Freezing one spin at a time: a lower bound for a 12-site piece of the triangular lattice in the Hubbard model

The sites, with one orbital each, lie on a triangular grid:

             1
   2   3   4       5
 6   7   8       9  10
          11  12

The 16 nearest-neighbour bonds are 2–3–4, 6–7–8, 9–10, 11–12, 1–4, 2–6, 2–7, 3–7, 3–8, 4–8, 5–9, 5–10, 8–11 and 9–12. The Hamiltonian is H = −t Σ hᵢⱼ + U Σ nᵢ↑nᵢ↓, where hᵢⱼ = Σσ (c†ᵢσ cⱼσ + h.c.) hops along a bond. Here t = −1 and U = 8, so energies are in units of |t|.

We bound E₀, the lowest energy of this finite lattice model with 10 electrons, from below using only 12×12 matrices.

Bounds are rounded outwards (lower ones down, upper ones up), unless marked “about”. Gaps and percentages come from the printed numbers.

The one-electron levels are −2.080, −1.827, −1.528, −1 (twice), −0.766, −0.242, 0.303, 1.075, 1.574, 2.220 and 3.272, so 10 free electrons close a shell below a gap of 0.234. Minimizing the one-body part and the interaction separately gives about −14.87. From above, the best determinant found, with Sᶻ = 2, gives −6.312 and a Lanczos vector of spin 1 over 627,264 determinants gives E₀ ≤ −7.693, a correlation energy of 1.381.

Every multiplet has a state with five electrons of each spin. Write H = H↑ + H↓, where H↑ has the up spins' one-body terms and half of the interaction. The down electrons don't move in H↑ (a Falicov–Kimball model), so its minimum is found by freezing them on five sites, raising those by 4, and filling the lowest five levels. H↓ has the same minimum. There are 792 patterns, in 582 symmetry classes, and all were bounded in interval arithmetic in 0.03 s. These are the lowest eight and the highest two. A bond is cut if just one of its ends holds a frozen electron.

frozen on | equivalent patterns | bonds cut | moving electrons there | energy ≥
{1, 2, 6, 11, 12} | 1 | 6 | 0.15 | −5.3496
{1, 4, 6, 11, 12} | 1 | 6 | 0.15 | −5.2988
{1, 5, 10, 11, 12} | 1 | 5 | 0.16 | −5.2792
{1, 5, 9, 10, 11} | 1 | 4 | 0.15 | −5.1524
{1, 4, 8, 11, 12} | 1 | 4 | 0.11 | −5.0789
{1, 5, 9, 11, 12} | 2 | 4 | 0.12 | −5.0737
{1, 2, 7, 11, 12} | 1 | 8 | 0.19 | −5.0410
{1, 5, 9, 10, 12} | 1 | 2 | 0.09 | −5.0035
{3, 7, 8, 9, 12} | 1 | 9 | 0.33 | −3.4171
{3, 4, 7, 8, 9} | 1 | 8 | 0.32 | −3.3180

With {1, 2, 6, 11, 12} frozen, the filled levels are −1.712, −1.205, −1.131, −1 and −0.301, and the next is 1.780. Before rounding, the filled levels add up to the table's first energy, so E₀ ≥ 2×(−5.3496) = −10.6992. That closes 58% of the distance from −14.87 to the upper bound and leaves 218% of the correlation energy.

Nothing yet makes the frozen and the moving electrons share one density, as the two spins do at Sᶻ = 0 in any multiplet. Adding Σ wᵢ(nᵢ↑ − nᵢ↓) to H↑ and subtracting it from H↓ leaves H unchanged, and keeps the halves mirror images. A moving electron now pays wᵢ and a frozen one −wᵢ. The table gives mean densities per spin and site for the pattern above, each rounded on its own, and tuned values of w, with w₁ = 0.

equivalent sites | frozen | moving | trial state | w
1 | 1 | 0.03 | 0.47 | 0
2 | 1 | 0.04 | 0.42 | 0.27
3 | 0 | 0.67 | 0.40 | 0.37
4 | 0 | 0.75 | 0.44 | 0.18
5, 10 | 0 | 0.65 | 0.38 | 0.2
6 | 1 | 0.03 | 0.45 | 0.2
7 | 0 | 0.81 | 0.43 | 0.34
8 | 0 | 0.65 | 0.41 | 0.34
9 | 0 | 0.68 | 0.37 | 0.34
11 | 1 | 0.03 | 0.44 | 0.09
12 | 1 | 0.03 | 0.41 | 0.12

lowest patterns now | bonds cut | filled levels' sum ≥ | Σw over the pattern | energy ≥
{5, 8, 9, 10, 12} | 5 | −3.5302 | 1.2 | −4.7302
{1, 5, 9, 10, 11} | 4 | −3.8973 | 0.83 | −4.7273
{3, 6, 7, 8, 12} | 8 | −3.3541 | 1.37 | −4.7241
{2, 3, 7, 8, 12} | 7 | −3.2835 | 1.44 | −4.7235
{2, 6, 7, 8, 12} | 7 | −3.4533 | 1.27 | −4.7233
{1, 3, 4, 8, 12} | 6 | −3.7114 | 1.01 | −4.7214

So E₀ ≥ 2×(−4.7302) = −9.4604, and the gap shrinks by 41%, to 128% of the correlation energy. For other U and electron numbers N the same steps give:

U | N | a lowest pattern at w = 0 | bonds cut | E₀ ≥ | with tuned w | E₀ ≤ (determinant)
−4 | 10 | {2, 4, 7, 9, 11} | 13 | −28.167 | −27.820 | −25.916
0.5 | 10 | {1, 2, 6, 11, 12} | 6 | −14.162 | −13.873 | −13.768
2 | 10 | {1, 2, 6, 11, 12} | 6 | −12.717 | −11.986 | −10.858
4 | 10 | {1, 2, 6, 11, 12} | 6 | −11.666 | −10.594 | −8.281
16 | 10 | {1, 2, 6, 11, 12} | 6 | −10.010 | −8.791 | −5.729
8 | 4 | {5, 10} | 2 | −7.764 | −7.230 | −6.434
8 | 6 | {1, 5, 10} | 3 | −10.324 | −9.304 | −8.201
8 | 8 | {1, 5, 6, 10} | 5 | −11.270 | −10.584 | −8.176
8 | 12 | {1, 3, 5, 6, 8, 12} | 13 | −5.727 | −5.520 | −3.186
8 | 14 | {4, 5, 7, 8, 9, 11, 12} | 8 | 6.134 | 6.506 | 9.603
8 | 16 | {2, 3, 4, 7, 8, 9, 11, 12} | 5 | 19.780 | 20.182 | 23.621